Ising model on the cation lattice of the Th₃P₄ structure type, with J₁, J₂ and J₄

The infinite cation lattice of the Th₃P₄ structure type has sites (1,0,−2), (−2,1,0), (2,3,0), (0,−2,1), (3,0,2), (0,2,3), repeated with periods (4,4,4), (4,−4,4) and (−4,4,4), with metric R² = x² + y² + z². Each site has a spin σ = ±1, and H = Σ J σᵢσⱼ, counting each pair once, with couplings labelled by symmetry class.

class | R² | example | pairs per site
1 | 14 | (−2,1,0) to (0,−2,1) | 4
2 | 20 | (−2,1,0) to (2,3,0) | 2
4 | 46 | (6,1,0) to (0,−2,1) | 4

Bound the ground-state energy per site, E₀, for (J₁, J₂, J₄) = (−8, 3, 8), (8, 2, 3), (1, −1, 1) and (4, 3, 1).

With spatial averages C = ⟨σᵢσⱼ⟩, the energy per site is E = 4J₁C₁ + 2J₂C₂ + 4J₄C₄. An inequality that holds in every state of a small cluster can be averaged over all the cluster's symmetry images. That makes it a linear constraint on these moments in any configuration, periodic or not. Below, a, b, c, … are the values on a cluster's sites, in order, and brackets give the classes of their pairs. Each step adds a constraint that the last optimum violates, and minimizes E again. The steps were picked from a wider search, with the final certificate known.

For (−8, 3, 8), E = −32C₁ + 6C₂ + 32C₄. Term by term, E ≥ −70 at the moments (C₁, C₂, C₄) = (1, −1, −1).
On the triangle a (6,1,0), b (0,−2,1), c (3,0,2) [ac, bc in class 1; ab in 4], ⟨(a+b−c)²⟩ = 3 − 4C₁ + 2C₄ ≥ 1, as the sum is odd, so L₁ = 1 − 2C₁ + C₄ ≥ 0. It was −2 at the last optimum; now linear programming gives E ≥ −38 at (0, −1, −1).
On the triangle a (6,1,0), b (0,−2,1), c (0,2,3) [bc in 2; ab, ac in 4], (a+b+c)² ≥ 1 gives L₂ = 1 + C₂ + 2C₄ ≥ 0. It was −2; now E ≥ −26 at (0, 1, −1).
On (6,1,0), (2,3,0), (0,2,3) [bc in 1; ab in 2; ac in 4], (a−b+c)² ≥ 1 gives L₃ = 1 − C₁ − C₂ + C₄ ≥ 0. It was −1; now E ≥ −122/5 at (1/5, 1/5, −3/5).
On a (6,1,0), b (0,−2,1), c (3,0,2), d (0,2,3), e (6,−1,4) [ac, bc, cd, ce in 1; ae, bd in 2; ab, ad, be, de in 4], ⟨(a+b−c+d+e)²⟩ = 5 − 8C₁ + 4C₂ + 8C₄ ≥ 1, so L₄ = 1 − 2C₁ + C₂ + 2C₄ ≥ 0. It was −2/5; now E ≥ −58/3 at (1/3, 1/3, −1/3).
The certificate is E + 58/3 = (20/3)L₃ + (38/3)L₄, in which no term is negative. From above, a search of periodic cells suggests σ = −1 only where x − z ≡ 1, 2, 3, 5, 6, 7 mod 16 (12-site cell). Per cell 16 of 48, 8 of 24 and 32 of 48 pairs are antiparallel, which matches the optimum, so E₀ = −58/3.
Relative to the ordering energy (a uniformly random configuration’s energy minus this one’s), 58/3, the gap went 262%, 97%, 34%, 26%, 0, and dropping one constraint reopens it to 34% (L₃) or 26% (L₄). For general couplings the multipliers are −4J₁ − 4J₄ on L₁, (4J₁ − 4J₂ + 8J₄)/3 on L₃ and (4J₁ + 2J₂ + 8J₄)/3 on L₄. Varying J₄ alone, the proof holds for 11/2 ≤ J₄ ≤ 8.

For (8, 2, 3), E = 32C₁ + 4C₂ + 12C₄. With L₁ to L₄, E ≥ −40 at (−1, 1, −1).
On the sites of L₁, (a+b+c)² ≥ 1 gives L₅ = 1 + 2C₁ + C₄ ≥ 0. It was −2; now E ≥ −24 at (−1, −1, 1).
On (1,0,−2), (−2,1,0), (0,−2,1) [all pairs in class 1], (a+b+c)² ≥ 1 gives L₆ = 1 + 3C₁ ≥ 0. It was −2; now E ≥ −16 at (−1/3, −1/3, −1/3).
On the sites of L₄, ⟨(a+b+c+d+e)²⟩ = 5 + 8C₁ + 4C₂ + 8C₄ ≥ 1, so L₇ = 1 + 2C₁ + C₂ + 2C₄ ≥ 0. It was −2/3; now E ≥ −40/3 at (−1/3, 1/3, −1/3).
The certificate is E + 40/3 = 4L₅ + (16/3)L₆ + 4L₇. Take σ = −1 only where x ≡ 1, 2 mod 4 (6-site cell). Per cell 16 of 24, 4 of 12 and 16 of 24 pairs are antiparallel, which matches the optimum, so E₀ = −40/3.
Relative to the ordering energy, 40/3, the gap went 200%, 80%, 20%, 0, and dropping one constraint reopens it to 6.7% (L₅), 80% (L₆) or 20% (L₇). As C₄ = −1/3 + L₅ − (2/3)L₆, any configuration within ε of E₀ has −1/3 − (1/8)ε ≤ C₄ ≤ −1/3 + (1/4)ε.

For (1, −1, 1), E = 4C₁ − 2C₂ + 4C₄. With L₁ to L₇, E ≥ −14/3 at (−1/3, 1, −1/3).
The certificate is E + 14/3 = (4/3)L₃ + (8/3)L₅ + (2/3)(1 − C₂). Take σ = −1 only where z ≡ 1 mod 2 (6-site cell). Per cell 16 of 24, 0 of 12 and 16 of 24 pairs are antiparallel, which matches the optimum, so E₀ = −14/3.
Relative to the ordering energy, 14/3, dropping one constraint reopens the gap to 29% (L₃) or 9.5% (L₅). For general couplings the multipliers are (8J₄ − 4J₁)/3 on L₃, (4J₁ + 4J₄)/3 on L₅ and (4J₁ − 6J₂ − 8J₄)/3 on (1 − C₂). Varying J₄ alone, the proof holds for 1/2 ≤ J₄ ≤ 5/4.

For (4, 3, 1), E = 16C₁ + 6C₂ + 4C₄. With L₁ to L₇, E ≥ −10 at (−1/3, −1, 1/3).
On (1,0,−2), (−2,1,0), (2,3,0) [ab, ac in 1; bc in 2], (a+b+c)² ≥ 1 gives L₈ = 1 + 2C₁ + C₂ ≥ 0. It was −2/3; now E ≥ −22/3 at (−1/3, −1/3, 0).
On (1,0,−2), (2,−5,0), (3,0,2) [ac in 2; ab, bc in a further class 3, with R² = 30], (a−b+c)² ≥ 1 gives 1 + C₂ − 2C₃ ≥ 0. On a (1,0,−2), b (4,−2,−1), c (−2,1,0), d (0,−2,1), e (3,0,2) [ab, ac, ad, be, cd, de in 1; ae, bd in 2; ce in 3; bc in 4], ⟨(a+b+c+d+e)²⟩ = 5 + 12C₁ + 4C₂ + 2C₄ + 2C₃ ≥ 1, so 2 + 6C₁ + 2C₂ + C₄ + C₃ ≥ 0. Adding these two with weights 1 and 2 cancels C₃ and leaves L₉ = 5 + 12C₁ + 5C₂ + 2C₄ ≥ 0. It was −2/3; now E ≥ −20/3 at (−1/3, −1/6, −1/12).
On a cluster of 18 sites, optimized weights (not listed), checked on all 2¹⁸ states, give L₁₀ = 24 + 59C₁ + 22C₂ + 15C₄ ≥ 0. It was −7/12; now E ≥ −202/31 at (−1/3, −19/93, 1/93).
The certificate is E + 202/31 = (2/31)L₉ + (8/31)L₁₀. Take σ = −1 only where x − z ≡ 1, 5, 7, 11, 14, 15, 18, 21, 22 mod 24 (18-site cell). Per cell 48 of 72, 20 of 36 and 40 of 72 pairs are antiparallel, and the moments are (−1/3, −1/9, −1/9), so −202/31 ≤ E₀ ≤ −58/9. The gap, (2/31)·(2/9) + (8/31)·(2/9) = 20/279, comes from L₉ = 2/9 and L₁₀ = 2/9. The search did not close it.
Relative to the ordering energy, 58/9, the gap went 55%, 14%, 3.4%, 1.1%, and dropping one constraint widens it to 1.4% (L₉) or 3.4% (L₁₀). The simpler choice of σ = −1 only where x − y − z ≡ 1 mod 4 (6-site cell) has moments (0, −1, 0), so the certificate's nonzero term is L₁₀ = 2, and it lies (8/31)·2 = 16/31 above the lower bound.

The searches whose results were kept took 0.7 s.